A particle in a floor plan of nine rectangles

· · A ·
B C D E
F G H ·
I · · ·

The columns are 1, 4, 2 and 1 wide, and the rows, from the top, 2, 1, 2 and 4 high. Bound the lowest eigenvalue λ of the continuum −∇² in the lettered region, with ψ = 0 on its walls. Then bound the probabilities of some well-occupied rectangles.

Bounds, including those on probabilities, are rounded outwards (lower ones down, upper ones up). Gaps and the probabilities' ranges come from the printed bounds.

Enlarging the region lowers λ, so the enclosing 8×9 box gives λ ≥ π²(1/64 + 1/81) ≥ 0.2760. Rounding it into a disc of the same area 30 also lowers it (Faber–Krahn), so λ ≥ 2.4048²π/30 ≥ 0.6056. Along a wall-to-wall chord of length ℓ, the kinetic energy is at least π²/ℓ² per unit probability. Summed over the axis-parallel chords through a point, 1/ℓ² is 1/64 + 1/49 = 113/3136 in B; 1/49 + 1/49 = 2/49 in F; 1/64 + 1/25 = 89/1600 in D; 1/49 + 1/25 = 74/1225 in H; 1/64 + 1/9 = 73/576 in C; 1/49 + 1/9 = 58/441 in G; and no less in A, E and I. So λ ≥ 113π²/3136 ≥ 0.3556.

The inscribed 7×3 rectangle BCDFGH gives λ ≤ 58π²/441 ≤ 1.299. A better trial state mixes the normalized ground states of two rectangles, each extended by zero: u₁ on BCDFGH (7×3, level 1.299) and u₂ on ADH (2×5, level 2.863). Where they overlap, (∫uᵢuⱼ, ∫∇uᵢ·∇uⱼ) is (0.212, 0.127) for u₁u₂. These are rounded to the safe side, and ψ = 10u₁ + u₂ has ∫ψ² ≥ 105.24 and ∫|∇ψ|² ≤ 135.303, so λ ≤ 1.286.

Hersch's method gives each shared edge its own number p, and adds p∫ψ² over that edge to the energy on one side and −p∫ψ² on the other, which changes nothing in total. Each rectangle then separates into intervals with these Robin coefficients at their ends (∞ at walls), and λ is at least the lowest rectangle's level. The table gives each interval's two coefficients and its ground state, with rounded constants and coordinates measured within the rectangle, and adds up the exact levels, each rounded down.

rectangle | x ends: ground state | y ends: ground state | level ≥
A | (∞, ∞): sin(πx/2) | (−1.14, ∞): sinh(1.11(2−y)) | 2.467 − 1.241 = 1.226
B | (∞, −0.85): sin(0.661x) | (−0.72, ∞): sin(0.891(1−y)) | 0.436 + 0.794 = 1.230
C | (0.85, −0.14): sin(0.172x + 0.20) | (−0.57, ∞): sin(1.09(1−y)) | 0.029 + 1.184 = 1.213
D | (0.14, 2.95): sin(0.752(2−x) + 0.25) | (−0.12, 1.14): cos(0.807y + 0.15) | 0.566 + 0.651 = 1.217
E | (−2.95, ∞): sinh(2.93(1−x)) | (∞, ∞): sin(πy) | −8.605 + 9.869 = 1.264
F | (∞, −0.89): sin(0.568x) | (2.94, 0.72): sin(0.952y + 0.31) | 0.322 + 0.907 = 1.229
G | (0.89, 0.13): sin(0.376x + 0.40) | (∞, 0.57): sin(1.04y) | 0.141 + 1.074 = 1.215
H | (−0.13, ∞): sin(0.693(2−x)) | (∞, 0.12): sin(0.855y) | 0.479 + 0.731 = 1.210
I | (∞, ∞): sin(πx) | (∞, −2.94): sinh(2.94y) | 9.869 − 8.644 = 1.225

Hence λ ≥ 1.210, set by H. Subdividing tightens this. Each row below uses the optimal p on its grid for the lower bound, and Rayleigh–Ritz with piecewise biquadratic functions for the upper one. Graded parts grow as 1:3:5:… from both ends.

parts per side | numbers p | functions | lower | upper | gap/upper | time
1 | 10 | 21 | 1.215 | 1.268 | 4.2% | 5 ms
2 equal | 56 | 113 | 1.227 | 1.255 | 2.2% | 10 ms
4 equal | 256 | 513 | 1.239 | 1.252 | 1.0% | 30 ms
8 equal | 1088 | 2177 | 1.2454 | 1.2510 | 0.45% | 90 ms
8 graded | 1088 | 2177 | 1.2480 | 1.2505 | 0.20% | 0.1 s
16 graded | 4480 | 8961 | 1.24963 | 1.25032 | 0.055% | 0.4 s

The certificate's 1.210 closes 94% of the gap between Faber–Krahn's 0.6056 and the upper bound 1.25032.

Add a potential ±v where the ground state has probability P. As a trial state it gives λ(±v) ≤ λ ± vP, so with λ ≤ 1.25032, Hersch's lower bounds on λ(+v) and λ(−v) confine P.

place | v | λ(+v) ≥ | λ(−v) ≥ | proved range of P | best trial state
G | 0.1 | 1.30827 | 1.18717 | 57.9% to 63.2% | 60.8%
C | 0.2 | 1.27882 | 1.21744 | 14.2% to 16.5% | 15.4%
H | 0.1 | 1.26309 | 1.23355 | 12.7% to 16.8% | 14.7%
D | 0.2 | 1.26187 | 1.23390 | 5.7% to 8.3% | 6.8%